Completing the square for H₈⁷⁺ as a bicapped trigonal antiprism

Nuclei 1–3 (charge 1) are at height z = 0.36, 0.36 from the z axis, at azimuths 0°, 120° and 240°; nuclei 4–6 (charge 1) are at height z = −0.36, 0.36 from the z axis, at azimuths 60°, 180° and 300°; nucleus 7 (charge 1) is at (0,0,1.08); nucleus 8 (charge 1) is at (0,0,−1.08). They are held fixed. An electron in ℝ³, at distances r₁, …, r₈ from them, has H = −½Δ − 1/r₁ − … − 1/r₈ in atomic units. We bound its ground energy E from below by an inequality that holds point by point.

Bounds are rounded outwards (lower ones down, upper ones up). Gaps, and the percentages of them closed, come from the printed numbers.

For any real vector field F, ‖∇ψ + Fψ‖² ≥ 0 shows that E is at least the infimum of W = V + ½div F − ½|F|², V being H's potential. With unit vectors uᵢ pointing away from the nuclei, div uᵢ = 2/rᵢ. So F = u₁ + u₂ + u₃ + u₄ + u₅ + u₆ + u₇ + u₈ cancels V exactly, but reaches |F| = 8 far away and proves only E ≥ −32.

The point group D₃d makes the sites within {1–6} and {7,8} equivalent. The distances are
site | to 1 | to 2 | to 3 | to 4 | to 5 | to 6 | to 7 | to 8
1 | 0 | 0.624 | 0.624 | 0.805 | 1.02 | 0.805 | 0.805 | 1.48
7 | 0.805 | 0.805 | 0.805 | 1.48 | 1.48 | 1.48 | 0 | 2.16

Keep those cusps but let F = Σ fᵢuᵢ weaken with tᵢ = rᵢ/(rᵢ + 0.8). Then V + ½div F = Σ [(fᵢ − Zᵢ)/rᵢ + ½uᵢ·∇fᵢ], Zᵢ being the charges. Tuning the coefficients, and then searching among round ones nearby, gives
f₁ = 1 − 2.2t₁ − 1.4t₁² + 1.3t₁(t₂+t₃) + 0.1t₁(t₄+t₆) + 0.8t₁t₅ + 0.5t₁t₇ + 0.7t₁t₈,
f₇ = 1 − 0.4t₇ − 2.1t₇² − 1.2t₇(t₁+t₂+t₃) + 0.5t₇t₈,
and the others by symmetry. Far away every t is 1, so Σ fᵢ = 6×2.2 + 2×(−4.6) = 4 and W = −8. At some nearer points, in floating point, with W from the two rounded columns before it:
point | all tᵢ | all fᵢ | V + ½div F | ½F² | W
centroid | 0.39 0.39 0.39 0.39 0.39 0.39 0.57 0.57 | 0.75 0.75 0.75 0.75 0.75 0.75 −0.56 −0.56 | −9.357 | 0.000 | −9.357
midway 1–2 | 0.28 0.28 0.40 0.48 0.52 0.52 0.48 0.64 | 0.86 0.86 0.66 0.77 0.65 0.65 −0.08 −1.15 | −8.430 | 0.652 | −9.082
midway 1–4 | 0.33 0.43 0.48 0.33 0.48 0.43 0.58 0.58 | 0.89 0.74 0.60 0.89 0.60 0.74 −0.65 −0.65 | −8.070 | 1.014 | −9.084
midway 1–7 | 0.33 0.43 0.43 0.58 0.60 0.58 0.33 0.69 | 0.90 0.76 0.76 0.72 0.65 0.72 0.27 −1.64 | −6.856 | 1.911 | −8.767
midway 1–8 | 0.48 0.52 0.52 0.28 0.40 0.28 0.64 0.48 | 0.77 0.65 0.65 0.86 0.66 0.86 −1.15 −0.08 | −8.430 | 0.652 | −9.082
At a nucleus W stays finite, but can depend on the direction of approach: −8.50 ± 0.65 at 1 and −8.76 ± 0.36 at 7. The lowest value that a search finds is −9.361, at the distances 0.58, 0.58, 0.58, 0.44, 0.44, 0.45, 1.2, 0.98 from the nuclei. Points prove nothing between them, so interval arithmetic covers space, up to symmetry, with about 50000 boxes, and proves W ≥ −9.37 in all of them and beyond. Hence E ≥ −9.37.

W is concave in the coefficients, so tuning them is a convex problem. The proved floors below come from unrounded coefficients, tuned with a penalty on their size and a margin far away to spare boxes; the last column is the optimum without those, on sample points and uncertified. If ten million boxes give no proof, the penalty is raised, and the table counts only the last try. Gaps are measured from the top of −9.0711 ≤ E ≤ −9.0696, which 17 Sturmian shells give in 2.1 s.
terms in fᵢ | coefficients | E ≥ | gap/(−E) | boxes | time | optimum
tᵢ | 2 | −12.2 | 35% | 1000 | 1.0 s | −12.1
up to tᵢ² | 4 | −11.2 | 23% | 7000 | 0.5 s | −11.1
up to tᵢ⁴ | 8 | −9.93 | 9.5% | 200000 | 1.1 s | −9.82
up to tᵢ², tᵢtⱼ | 12 | −9.22 | 1.7% | 1000000 | 15 s | −9.19
up to tᵢ³, tᵢtⱼ | 14 | −9.162 | 1.0% | 2000000 | 28 s | −9.156
up to tᵢ⁴, tᵢtⱼ, tᵢ²tⱼ, tᵢtⱼ² | 32 | −9.089 | 0.21% | 9000000 | 120 s | −9.079

From the optimum −11.1, two more powers of tᵢ close 63% of the gap, and the products tᵢtⱼ instead close 94%. Leaving out one product and its symmetric partners lowers the optimum −9.19 to −9.31 for t₁t₇ (0.805 apart), −9.28 for t₁t₄ (0.805 apart), −9.26 for t₁t₈ (1.48 apart), −9.22 for t₁t₂ (0.624 apart) and −9.22 for t₇t₈ (2.16 apart), but widens the fourth row's optimal gap by under a fifth for t₁t₅ (1.02 apart).